3-state Potts model on the spinel cation lattice, with J₁, J₂ and J₃

The infinite spinel cation lattice has sites (1,1,−3), (3,−1,−1) of type A and (0,0,0), (2,2,0), (2,0,2), (0,2,2) of type B, repeated with periods (4,4,0), (4,0,4) and (0,4,4), with metric R² = x² + y² + z². Each site has one of 3 colours s, and H = Σ J δ(sᵢ, sⱼ), counting each pair once, with couplings labelled by symmetry class.

class | R² | example | pairs per site
1 | 8 | (0,0,0) to (2,2,0), B–B | 2
2 | 11 | (−3,1,1) to (0,0,0), A–B | 4
3 | 12 | (−1,3,−1) to (−3,1,1), A–A | 2/3

Bound the ground-state energy per site, E₀, for (J₁, J₂, J₃) = (3, −1, −2), (6, −4, 1), (3, 1, −1) and (20, −18, −7).

With spatial averages P = ⟨δ(sᵢ, sⱼ)⟩, the energy per site is E = 2J₁P₁ + 4J₂P₂ + (2/3)J₃P₃. An inequality that holds in every state of a small cluster can be averaged over all the cluster's symmetry images. That makes it a linear constraint on these moments in any configuration, periodic or not. Below, a, b, c, … are the values on a cluster's sites, in order, and brackets give the classes of their pairs. Each step adds a constraint that the last optimum violates, and minimizes E again. The steps were picked from a wider search, with the final certificate known.

For (3, −1, −2), E = 6P₁ − 4P₂ − (4/3)P₃. Term by term, E ≥ −16/3 at the moments (P₁, P₂, P₃) = (0, 1, 1).
On the triangle a (0,0,0), b (−3,1,1), c (0,2,2) [ac in class 1; ab, bc in 2], weights 1, −1, 1 give ⟨Σ N²⟩ = 3 + 2P₁ − 4P₂ ≥ 1, or L₁ = 1 + P₁ − 2P₂ ≥ 0. Here N is the total weight of the sites of one colour, and 3 integers with a given sum have the least Σ N² when as equal as possible. It was −1 at the last optimum; now linear programming gives E ≥ −10/3 at (0, 1/2, 1).
On the regular tetrahedron a (0,0,0), b (2,2,0), c (2,0,2), d (0,2,2) [all pairs in class 1], unit weights give ⟨Σ N²⟩ = 4 + 12P₁ ≥ 4+1+1, or L₂ = −1 + 6P₁ ≥ 0. It was −1; now E ≥ −8/3 at (1/6, 7/12, 1).
On the tetrahedron a (3,−1,−1), b (0,0,0), c (2,2,0), d (2,0,2) [bc, bd, cd in 1; ab, ac, ad in 2], weights −1, 1, 1, 1 give ⟨Σ N²⟩ = 4 + 6P₁ − 6P₂ ≥ 1+1, or L₃ = 1 + 3P₁ − 3P₂ ≥ 0. It was −1/4; now E ≥ −7/3 at (1/6, 1/2, 1).
The certificate is E + 7/3 = (1/3)L₂ + (4/3)L₃ + (4/3)(1 − P₃), in which no term is negative. From above, a search of periodic cells suggests colour 1 at (2,0,2); colour 2 at (2,2,0); otherwise colour 3, with periods (4,4,0), (4,0,4), (0,4,4) (6-site cell). Per cell 2 of 12, 12 of 24 and 4 of 4 pairs are alike, which matches the optimum, so E₀ = −7/3.
Relative to the ordering energy (a uniformly random configuration’s energy minus this one’s), 2/9 + 7/3 = 23/9, the gap went 117%, 39%, 13%, 0, and dropping one constraint reopens it to 13% (L₂) or 13% (L₃). For general couplings the multipliers are (J₁ + 2J₂)/3 on L₂, −4J₂/3 on L₃ and −2J₃/3 on (1 − P₃). Varying J₃ alone, the proof holds for J₃ ≤ 0. Above 0 the structure is beaten by colour 1 where 5x − 3y + z ≡ 1, 20 mod 24; colour 2 for 7, 12; otherwise colour 3 (18-site cell), with moments (1/6, 1/2, 1/2).

For (6, −4, 1), E = 12P₁ − 16P₂ + (2/3)P₃. With L₁ to L₃, E ≥ −20/3 at (1/3, 2/3, 0).
On (−1,3,−1), (0,0,0), (−3,1,1) [ab, bc in 2; ac in 3], weights 1, −1, 1 give ⟨Σ N²⟩ = 3 − 4P₂ + 2P₃ ≥ 1, or L₄ = 1 − 2P₂ + P₃ ≥ 0. It was −1/3; now E ≥ −58/9 at (1/3, 2/3, 1/3).
On (0,0,0), (2,2,0), (4,−2,2) [ab in 1; ac, bc in a further class 4, with R² = 24], weights 1, 1, −1 give ⟨Σ N²⟩ = 3 + 2P₁ − 4P₄ ≥ 1, or 1 + P₁ − 2P₄ ≥ 0. On a (−2,−2,0), b (0,0,0), c (−3,1,1), d (0,2,2), e (−1,−1,3) [ab, bd in 1; ac, ae, bc, be, cd, de in 2; ce in 3; ad in 4], weights 1, 1, −1, 1, −1 give ⟨Σ N²⟩ = 5 + 4P₁ − 12P₂ + 2P₃ + 2P₄ ≥ 1, or 2 + 2P₁ − 6P₂ + P₃ + P₄ ≥ 0. Adding these two with weights 1 and 2 cancels P₄ and leaves L₅ = 5 + 5P₁ − 12P₂ + 2P₃ ≥ 0. It was −2/3; now E ≥ −56/9 at (1/3, 2/3, 2/3).
The certificate is E + 56/9 = (5/3)L₁ + (26/9)L₃ + (1/3)L₅. Take colour 1 at (2,4,−2), (−2,4,2), (4,0,4), (0,0,8); colour 2 at (0,4,−4), (1,1,−3), (0,−2,−2), (3,−1,−1), (−1,3,−1), (0,0,0), (2,2,0), (−2,6,0), (1,−3,1), (5,1,1), (0,−6,2), (4,−2,2), (−6,0,2), (6,4,2), (3,−5,3), (2,−2,4), (0,4,4), (−2,0,6), (3,−1,7), (2,2,8), (1,5,9), (0,2,10); otherwise colour 3, with periods (4,8,−4), (−4,8,4), (4,0,12) (48-site cell). Per cell 24 of 96, 112 of 192 and 20 of 32 pairs are alike, and the moments are (1/4, 7/12, 5/8), so −56/9 ≤ E₀ ≤ −71/12. The gap, (5/3)·(1/12) + (1/3)·(1/2) = 11/36, comes from L₁ = 1/12 and L₅ = 1/2. The search did not close it.
Relative to the ordering energy, −10/9 + 71/12 = 173/36, the gap went 16%, 11%, 6.4%, and dropping one constraint widens it to 9.7% (L₁), 21% (L₃) or 11% (L₅). The simpler choice of colour 1 at (0,2,−6), (1,1,−3), (−2,0,−2), (2,2,0), (3,3,3), (0,4,4); colour 2 at (0,−2,−2), (3,−1,−1), (6,−2,0), (5,1,1), (−6,0,2), (2,0,2), (4,0,4), (−2,2,4), (1,1,5), (0,−2,6), (3,−1,7), (0,0,8); otherwise colour 3, with periods (0,8,0), (8,4,4), (−4,4,8) (30-site cell) has moments (1/5, 8/15, 2/5), so the certificate's nonzero terms are L₁ = 2/15 and L₅ = 2/5, and it lies (5/3)·(2/15) + (1/3)·(2/5) = 16/45 above the lower bound.

For (3, 1, −1), E = 6P₁ + 4P₂ − (2/3)P₃. With L₁ to L₅, E ≥ 1/3 at (1/6, 0, 1).
On the sites of L₃, unit weights give ⟨Σ N²⟩ = 4 + 6P₁ + 6P₂ ≥ 4+1+1, or L₆ = −1 + 3P₁ + 3P₂ ≥ 0. It was −1/2; now E ≥ 1 at (1/6, 1/6, 1).
On a (−1,3,−1), b (0,0,0), c (2,2,0), d (−3,1,1), e (2,0,2), f (0,2,2), g (−1,−1,3), with [ab] for δ(a, b), add these lines, whose means follow the arrows:
  3[bf] + 2([bc] + [be] + [ce] + [cf] + [ef]) → 13P₁
  2([ac] + [eg]) + [ab] + [af] + [bg] + [fg] → 8P₂
  −([ad] + [dg]) → −2P₃
Over 3⁷ states the least sum is 2, so L₇ = −2 + 13P₁ + 8P₂ − 2P₃ ≥ 0. It was −1/2; now E ≥ 7/6 at (1/6, 1/6, 3/4).
The certificate is E − 7/6 = (1/18)L₂ + (4/9)L₆ + (1/3)L₇. Take colour 1 at (3,−1,−1), (0,0,0), (−6,2,0), (4,4,0), (5,1,1), (1,5,1), (3,3,3), (0,−2,6); colour 2 at (0,−2,−2), (2,2,0), (−1,−1,3), (−5,3,3), (0,4,4), (1,1,5), (0,0,8), (1,5,9); otherwise colour 3, with periods (4,0,4), (0,8,0), (8,0,−8) (24-site cell). Per cell 8 of 48, 16 of 96 and 12 of 16 pairs are alike, which matches the optimum, so E₀ = 7/6.
Relative to the ordering energy, 28/9 − 7/6 = 35/18, the gap went 43%, 8.6%, 0, and dropping one constraint reopens it to 2.9% (L₂), 11% (L₆) or 8.6% (L₇). For general couplings the multipliers are (6J₁ − 12J₂ + 5J₃)/18 on L₂, (12J₂ + 8J₃)/9 on L₆ and −J₃/3 on L₇. Varying J₂ alone, the proof holds for 2/3 ≤ J₂ ≤ 13/12.

For (20, −18, −7), E = 40P₁ − 72P₂ − (14/3)P₃. With L₁ to L₇, E ≥ −118/3 at (1/3, 2/3, 1).
On (3,−1,−1), (0,0,0), (5,1,1) [ab in 2; ac in 3; bc in a further class 5, with R² = 27], weights −1, 1, 1 give ⟨Σ N²⟩ = 3 − 2P₂ − 2P₃ + 2P₅ ≥ 1, or 1 − P₂ − P₃ + P₅ ≥ 0. On (0,0,0), (5,1,1), (3,3,3) [bc in 3; ab in 5; ac in a further class 5′, with R² = 27], weights 1, −1, 1 give ⟨Σ N²⟩ = 3 − 2P₃ − 2P₅ + 2P₅′ ≥ 1, or 1 − P₃ − P₅ + P₅′ ≥ 0. On (3,−1,−1), (0,0,0), (3,3,3) [ab in 2; bc in 5′; ac in a further class 6, with R² = 32], weights −1, 1, 1 give ⟨Σ N²⟩ = 3 − 2P₂ + 2P₅′ − 2P₆ ≥ 1, or 1 − P₂ + P₅′ − P₆ ≥ 0. On a (3,−1,−1), b (−1,3,−1), c (0,0,0), d (2,2,0), e (2,0,2), f (0,2,2) [cd, ce, cf, de, df, ef in 1; ac, ad, ae, bc, bd, bf in 2; af, be in 5′; ab in 6], weights −1, −1, 1, 1, 1, 1 give ⟨Σ N²⟩ = 6 + 12P₁ − 12P₂ − 4P₅′ + 2P₆ ≥ 1+1, or 2 + 6P₁ − 6P₂ − 2P₅′ + P₆ ≥ 0. Adding these four cancels P₅, P₅′ and P₆ and leaves L₈ = 5 + 6P₁ − 8P₂ − 2P₃ ≥ 0. It was −1/3; now E ≥ −116/3 at (1/2, 3/4, 1).
The certificate is E + 116/3 = 28L₁ + 2L₈ + (2/3)(1 − P₃). Take colour 1 where x − y − z ≡ 4 mod 8; otherwise colour 2 (6-site cell). Per cell 6 of 12, 18 of 24 and 4 of 4 pairs are alike, which matches the optimum, so E₀ = −116/3.
Relative to the ordering energy, −110/9 + 116/3 = 238/9, the gap went 2.5%, 0, and dropping one constraint reopens it to 6.6% (L₁) or 2.5% (L₈). In this structure (0,2,2) and its periodic copies can each change at no cost, and no two share a term, so the residual entropy is at least (1/6) ln 2 per site.

The searches whose results were kept took 0.2 s, with candidate clusters and inequalities already listed.